Casimir bounds for a Heisenberg magnet on the infinite pyrochlore lattice

Site i has spin sᵢ and spin vector Sᵢ (ħ = 1), for which its name also stands. Letters name the sites of a cell, subscripts give the cell's coordinates, and H is the sum of h over all translations. Enclose the ground-state energy per cell, e₀, for
  (a) h = 4a₀₀₀·b₀₀₀ + 4a₀₀₀·c₀₀₀ + 4a₀₀₀·d₀₀₀ + 4b₀₀₀·c₀₀₀ + 4b₀₀₀·d₀₀₀ + 4c₀₀₀·d₀₀₀ + a₁₀₀·b₀₀₀ + a₀₁₀·c₀₀₀ + a₀₀₁·d₀₀₀ + b₀₁₀·c₁₀₀ + b₀₀₁·d₁₀₀ + c₀₀₁·d₀₁₀, with all spins 3/2
  (b) h = 4a₀₀₀·b₀₀₀ + 4a₀₀₀·c₀₀₀ + 4a₀₀₀·d₀₀₀ + 4b₀₀₀·c₀₀₀ + 4b₀₀₀·d₀₀₀ + 4c₀₀₀·d₀₀₀ + a₁₀₀·b₀₀₀ + a₀₁₀·c₀₀₀ + a₀₀₁·d₀₀₀ + b₀₁₀·c₁₀₀ + b₀₀₁·d₁₀₀ + c₀₀₁·d₀₁₀, with all spins 1/2
  (c) h = −a₀₀₀·b₀₀₀ − a₀₀₀·c₀₀₀ − a₀₀₀·d₀₀₀ − b₀₀₀·c₀₀₀ − b₀₀₀·d₀₀₀ − c₀₀₀·d₀₀₀ + 2a₁₀₀·b₀₀₀ + 2a₀₁₀·c₀₀₀ + 2a₀₀₁·d₀₀₀ + 2b₀₁₀·c₁₀₀ + 2b₀₀₁·d₁₀₀ + 2c₀₀₁·d₀₁₀, with all spins 3/2

(a) Giving each term its own lowest eigenvalue, e₀ ≥ −225/2. Larger blocks can do better, and the addition of angular momenta solves some of them. Translates of a term count as the same term.

If the spins of two groups of sites add up to p ≥ q, the scalar product of their spin vectors is at least −q(p + 1). Allowing stars (a site with some of its neighbours), write h as the sum of the left sides in
  (3/2)a₀₀₀·(b₀₀₀ + c₀₀₀ + d₀₀₀) ≥ −(3/2)·(3/2)·(11/2) = −99/8
  (1/2)a₁₁₁·(d₁₁₀ + c₁₀₁ + b₀₁₁ + b₁₁₁ + c₁₁₁ + d₁₁₁) ≥ −(1/2)·(3/2)·10 = −15/2
  (3/2)b₀₀₀·(a₀₀₀ + c₀₀₀ + d₀₀₀) ≥ −99/8
  (1/2)b₀₁₁·(d₁₁₀ + c₁₀₁ + a₀₁₁ + c₀₁₁ + d₀₁₁ + a₁₁₁) ≥ −15/2
  (3/2)c₀₀₀·(a₀₀₀ + b₀₀₀ + d₀₀₀) ≥ −99/8
  (1/2)c₁₀₁·(d₁₁₀ + a₁₀₁ + b₁₀₁ + d₁₀₁ + b₀₁₁ + a₁₁₁) ≥ −15/2
  (3/2)d₀₀₀·(a₀₀₀ + b₀₀₀ + c₀₀₀) ≥ −99/8
  (1/2)d₁₁₀·(a₁₁₀ + b₁₁₀ + c₁₁₀ + c₁₀₁ + b₀₁₁ + a₁₁₁) ≥ −15/2
The shared terms add up: 3/2 + 1/2 + 3/2 + 1/2 = 4 for a₀₀₀·b₀₀₀, a₀₀₀·c₀₀₀, a₀₀₀·d₀₀₀, b₀₀₀·c₀₀₀, b₀₀₀·d₀₀₀, c₀₀₀·d₀₀₀; 1/2 + 1/2 = 1 for a₀₀₁·d₀₀₀, a₀₁₀·c₀₀₀, a₁₀₀·b₀₀₀, b₀₀₁·d₁₀₀, b₀₁₀·c₁₀₀, c₀₀₁·d₀₁₀. So e₀ ≥ −159/2 = −79.5.

Over all pairs of a group with total spin S, Σ Sᵢ·Sⱼ = [S(S+1) − Σ sᵢ(sᵢ+1)]/2. Allowing fully connected groups, write h as the sum of the left sides in
  4[a₀₀₀·b₀₀₀ + a₀₀₀·c₀₀₀ + a₀₀₀·d₀₀₀ + b₀₀₀·c₀₀₀ + b₀₀₀·d₀₀₀ + c₀₀₀·d₀₀₀] ≥ 4(0 − 4·(15/4))/2 = −30
  d₁₁₀·c₁₀₁ + d₁₁₀·b₀₁₁ + d₁₁₀·a₁₁₁ + c₁₀₁·b₀₁₁ + c₁₀₁·a₁₁₁ + b₀₁₁·a₁₁₁ ≥ (0 − 4·(15/4))/2 = −15/2
So e₀ ≥ −75/2 = −37.5. Allowing bipartite blocks (two groups with every bond between them) gains nothing.

For an upper bound, take the state, repeated in every cell, with
  the singlets a₀₀₀·c₀₀₀ = b₀₀₀·d₀₀₀ = −15/4
A bond between separate factors of the state gives ⟨Sᵢᶻ⟩⟨Sⱼᶻ⟩. This gives ⟨h⟩ = 4·(−15/4) + 4·(−15/4) = −30.

Hence −37.5 ≤ e₀ ≤ −30, a gap of 25% of the trial energy's depth below the spectrum's mean (at 0).

(b) Term by term, e₀ ≥ −45/2.

Allowing stars, write h as the sum of the left sides in
  (3/2)a₀₀₀·(b₀₀₀ + c₀₀₀ + d₀₀₀) ≥ −(3/2)·(1/2)·(5/2) = −15/8
  (1/2)a₁₁₁·(d₁₁₀ + c₁₀₁ + b₀₁₁ + b₁₁₁ + c₁₁₁ + d₁₁₁) ≥ −(1/2)·(1/2)·4 = −1
  (3/2)b₀₀₀·(a₀₀₀ + c₀₀₀ + d₀₀₀) ≥ −15/8
  (1/2)b₀₁₁·(d₁₁₀ + c₁₀₁ + a₀₁₁ + c₀₁₁ + d₀₁₁ + a₁₁₁) ≥ −1
  (3/2)c₀₀₀·(a₀₀₀ + b₀₀₀ + d₀₀₀) ≥ −15/8
  (1/2)c₁₀₁·(d₁₁₀ + a₁₀₁ + b₁₀₁ + d₁₀₁ + b₀₁₁ + a₁₁₁) ≥ −1
  (3/2)d₀₀₀·(a₀₀₀ + b₀₀₀ + c₀₀₀) ≥ −15/8
  (1/2)d₁₁₀·(a₁₁₀ + b₁₁₀ + c₁₁₀ + c₁₀₁ + b₀₁₁ + a₁₁₁) ≥ −1
Here 3/2 + 1/2 + 3/2 + 1/2 = 4 for a₀₀₀·b₀₀₀, a₀₀₀·c₀₀₀, a₀₀₀·d₀₀₀, b₀₀₀·c₀₀₀, b₀₀₀·d₀₀₀, c₀₀₀·d₀₀₀; 1/2 + 1/2 = 1 for a₀₀₁·d₀₀₀, a₀₁₀·c₀₀₀, a₁₀₀·b₀₀₀, b₀₀₁·d₁₀₀, b₀₁₀·c₁₀₀, c₀₀₁·d₀₁₀. So e₀ ≥ −23/2 = −11.5.

Allowing fully connected groups, write h as the sum of the left sides in
  4[a₀₀₀·b₀₀₀ + a₀₀₀·c₀₀₀ + a₀₀₀·d₀₀₀ + b₀₀₀·c₀₀₀ + b₀₀₀·d₀₀₀ + c₀₀₀·d₀₀₀] ≥ 4(0 − 4·(3/4))/2 = −6
  d₁₁₀·c₁₀₁ + d₁₁₀·b₀₁₁ + d₁₁₀·a₁₁₁ + c₁₀₁·b₀₁₁ + c₁₀₁·a₁₁₁ + b₀₁₁·a₁₁₁ ≥ (0 − 4·(3/4))/2 = −3/2
So e₀ ≥ −15/2 = −7.5. Allowing bipartite blocks gains nothing.

For an upper bound, take the state, repeated in every cell, with
  the singlets a₀₀₀·c₀₀₀ = b₀₀₀·d₀₀₀ = −3/4
This gives ⟨h⟩ = 4·(−3/4) + 4·(−3/4) = −6.

Hence −7.5 ≤ e₀ ≤ −6, a gap of 25% of the trial energy's depth below the spectrum's mean (at 0).

(c) Term by term, e₀ ≥ −117/2.

Allowing stars, write h as the sum of the left sides in
  −a₀₀₀·b₀₀₀ ≥ −9/4
  −a₀₀₀·c₀₀₀ ≥ −9/4
  −a₀₀₀·d₀₀₀ ≥ −9/4
  −b₀₀₀·c₀₀₀ ≥ −9/4
  −b₀₀₀·d₀₀₀ ≥ −9/4
  −c₀₀₀·d₀₀₀ ≥ −9/4
  a₁₁₁·(d₁₁₀ + c₁₀₁ + b₀₁₁) ≥ −(3/2)·(11/2) = −33/4
  b₀₁₁·(d₁₁₀ + c₁₀₁ + a₁₁₁) ≥ −33/4
  c₁₀₁·(d₁₁₀ + b₀₁₁ + a₁₁₁) ≥ −33/4
  d₁₁₀·(c₁₀₁ + b₀₁₁ + a₁₁₁) ≥ −33/4
Here 1 + 1 = 2 for a₀₀₁·d₀₀₀, a₀₁₀·c₀₀₀, a₁₀₀·b₀₀₀, b₀₀₁·d₁₀₀, b₀₁₀·c₁₀₀, c₀₀₁·d₀₁₀. So e₀ ≥ −93/2 = −46.5.

Allowing fully connected groups, write h as the sum of the left sides in
  −a₀₀₀·b₀₀₀ ≥ −9/4
  −a₀₀₀·c₀₀₀ ≥ −9/4
  −a₀₀₀·d₀₀₀ ≥ −9/4
  −b₀₀₀·c₀₀₀ ≥ −9/4
  −b₀₀₀·d₀₀₀ ≥ −9/4
  −c₀₀₀·d₀₀₀ ≥ −9/4
  2[d₁₁₀·c₁₀₁ + d₁₁₀·b₀₁₁ + d₁₁₀·a₁₁₁ + c₁₀₁·b₀₁₁ + c₁₀₁·a₁₁₁ + b₀₁₁·a₁₁₁] ≥ 2(0 − 4·(15/4))/2 = −15
So e₀ ≥ −57/2 = −28.5. Allowing bipartite blocks gains nothing.

For an upper bound, take the state, repeated under the translations (x, y, z) with y + z even, with
  a₁₀₀ᶻ = b₀₀₀ᶻ = c₀₀₀ᶻ = d₀₀₀ᶻ = −3/2, a₁₁₀ᶻ = b₀₁₀ᶻ = c₀₁₀ᶻ = d₀₁₀ᶻ = 3/2
Two cells give e₀ ≤ [−(−3/2)·(−3/2) − (−3/2)·(−3/2) − (−3/2)·(−3/2) − (−3/2)·(−3/2) − (−3/2)·(−3/2) − (−3/2)·(−3/2) + 2·(−3/2)·(−3/2) + 2·(−3/2)·(3/2) + 2·(−3/2)·(3/2) + 2·(−3/2)·(3/2) + 2·(−3/2)·(3/2) + 2·(−3/2)·(−3/2) − (3/2)·(3/2) − (3/2)·(3/2) − (3/2)·(3/2) − (3/2)·(3/2) − (3/2)·(3/2) − (3/2)·(3/2) + 2·(3/2)·(3/2) + 2·(3/2)·(−3/2) + 2·(3/2)·(−3/2) + 2·(3/2)·(−3/2) + 2·(3/2)·(−3/2) + 2·(3/2)·(3/2)]/2 = −45/2 = −22.5.

Hence −28.5 ≤ e₀ ≤ −22.5, a gap of 27% of the trial energy's depth below the spectrum's mean (at 0).